A particle in a polyomino of 17 squares

· · · · A B ·
C D E F G H ·
I J K L M N O
· · · · P Q ·

A to Q are unit squares. Bound the lowest eigenvalue λ of the continuum −∇² in the lettered region, with ψ = 0 on its walls. Where is the coarse lower bound's slack?

Bounds are rounded outwards (lower ones down, upper ones up). Gaps come from the printed bounds.

Enlarging the region lowers λ, so the enclosing 7×4 box gives λ ≥ π²(1/49 + 1/16) ≥ 0.8182. Rounding it into a disc of the same area 17 also lowers it (Faber–Krahn), so λ ≥ 2.4048²π/17 ≥ 1.068. Along a wall-to-wall chord of length ℓ, the kinetic energy is at least π²/ℓ² per unit probability. Summed over the axis-parallel chords through a point, 1/ℓ² is 1/49 + 1/16 = 65/784 in M and N; 1/36 + 1/16 = 13/144 in G and H; 1/49 + 1/4 = 53/196 in I, J, K and L; 1/36 + 1/4 = 5/18 in C, D, E and F; 1/16 + 1/4 = 5/16 in A, B, P and Q; 1/49 + 1 = 50/49 in O. So λ ≥ 65π²/784 ≥ 0.8182.

The inscribed 6×2 rectangle CDEFGHIJKLMN gives λ ≤ 5π²/18 ≤ 2.742. A better trial state mixes the normalized ground states of two rectangles, each extended by zero: u₁ on CDEFGHIJKLMN (6×2, level 2.742) and u₂ on ABGHMNPQ (2×4, level 3.085). Where they overlap, (∫uᵢuⱼ, ∫∇uᵢ·∇uⱼ) is (0.303, 0.271) for u₁u₂. These are rounded to the safe side, and ψ = 10u₁ + 7u₂ has ∫ψ² ≥ 191.42 and ∫|∇ψ|² ≤ 463.305, so λ ≤ 2.421.

Hersch's method gives each shared edge its own number p, and adds p∫ψ² over that edge to the energy on one side and −p∫ψ² on the other, which changes nothing in total. Each square then separates into intervals with these Robin coefficients at their ends (∞ at walls), and λ is at least the lowest square's level. The table gives each interval's two coefficients and its ground state, with rounded constants and coordinates measured within the square, and adds up the exact levels, each rounded down.

square | x ends: ground state | y ends: ground state | level ≥
A | (∞, 0.49): sin(1.83x) | (−1.44, ∞): sinh(1.20(1−y)) | 3.356 − 1.442 = 1.914
B | (−0.49, ∞): sin(1.18(1−x)) | (−0.82, ∞): sin(0.722(1−y)) | 1.382 + 0.520 = 1.902
C | (∞, −1.18): sinh(0.748x) | (0, ∞): cos(πy/2) | −0.560 + 2.467 = 1.907
D | (1.18, −0.82): sinh(0.738x + 0.73) | (0, ∞): cos(πy/2) | −0.545 + 2.467 = 1.922
E | (0.82, −0.76): sinh(0.743x + 1.5) | (0, ∞): cos(πy/2) | −0.553 + 2.467 = 1.914
F | (0.76, −0.74): sinh(0.734x + 2.0) | (−0.01, ∞): sin(1.56(1−y)) | −0.539 + 2.447 = 1.908
G | (0.74, 0.37): cos(0.995x − 0.64) | (−0.02, 1.44): cos(0.961y + 0.021) | 0.990 + 0.924 = 1.914
H | (−0.37, ∞): sin(1.29(1−x)) | (−0.3, 0.82): sin(0.483(1−y) + 0.53) | 1.668 + 0.232 = 1.900
I | (∞, −1.18): sinh(0.748x) | (∞, 0): sin(πy/2) | −0.560 + 2.467 = 1.907
J | (1.18, −0.82): sinh(0.738x + 0.73) | (∞, 0): sin(πy/2) | −0.545 + 2.467 = 1.922
K | (0.82, −0.76): sinh(0.743x + 1.5) | (∞, 0): sin(πy/2) | −0.553 + 2.467 = 1.914
L | (0.76, −0.76): exp(0.76x) | (∞, 0.01): sin(1.58y) | −0.578 + 2.487 = 1.909
M | (0.76, 0.34): cos(0.988x − 0.66) | (1.33, 0.02): cos(0.964y − 0.94) | 0.975 + 0.929 = 1.904
N | (−0.34, 2.84): sin(0.903(1−x) + 0.31) | (1, 0.3): cos(1.04y − 0.76) | 0.815 + 1.089 = 1.904
O | (−2.84, ∞): sinh(2.82(1−x)) | (∞, ∞): sin(πy) | −7.952 + 9.869 = 1.917
P | (∞, 0.26): sin(1.72x) | (∞, −1.33): sinh(1.03y) | 2.961 − 1.058 = 1.903
Q | (−0.26, ∞): sin(1.39(1−x)) | (∞, −1): y | 1.918

Hence λ ≥ 1.900, set by H. Subdividing tightens this. Each row below uses the optimal p on its grid for the lower bound, and Rayleigh–Ritz with piecewise biquadratic functions for the upper one. Graded parts grow as 1:3:5:… from both ends.

parts per side | numbers p | functions | lower | upper | gap/upper | time
1 | 23 | 47 | 1.908 | 2.094 | 8.9% | 10 ms
2 equal | 114 | 229 | 1.969 | 2.072 | 5.0% | 30 ms
4 equal | 500 | 1001 | 2.014 | 2.064 | 2.4% | 60 ms
8 equal | 2088 | 4177 | 2.038 | 2.060 | 1.1% | 0.2 s
8 graded | 2088 | 4177 | 2.047 | 2.059 | 0.58% | 0.2 s
16 graded | 8528 | 17057 | 2.0546 | 2.0578 | 0.16% | 1.3 s

The certificate's 1.900 closes 84% of the gap between Faber–Krahn's 1.068 and the upper bound 2.0578.

With undivided squares, the best p makes all 17 levels equal, and their Lagrange multipliers act as probabilities. On the best trial state the 17 inequalities have a total slack of 2.0578 − 1.908 ≈ 0.15. The shares, uncertified, are:

square | multiplier | trial probability | slack
M | 23.6% | 23.7% | 31.3%
G | 22.5% | 22.6% | 28.0%
N | 12.8% | 12.6% | 17.7%
H | 9.4% | 10.1% | 1.9%
L | 8.4% | 8.2% | 4.6%
F | 8.3% | 8.1% | 4.2%
P | 3.1% | 2.7% | 4.5%
A | 2.7% | 2.4% | 4.3%
Q | 2.6% | 2.2% | 1.2%
E, K (each) | 1.8% | 2.1% | 0.1%
B | 1.8% | 1.7% | 0.4%
O | 0.4% | 0.2% | 1.7%
the other four together | 0.8% | 1.1% | <0.1%
sum as rounded | 100.0% | 99.8% | 100.0%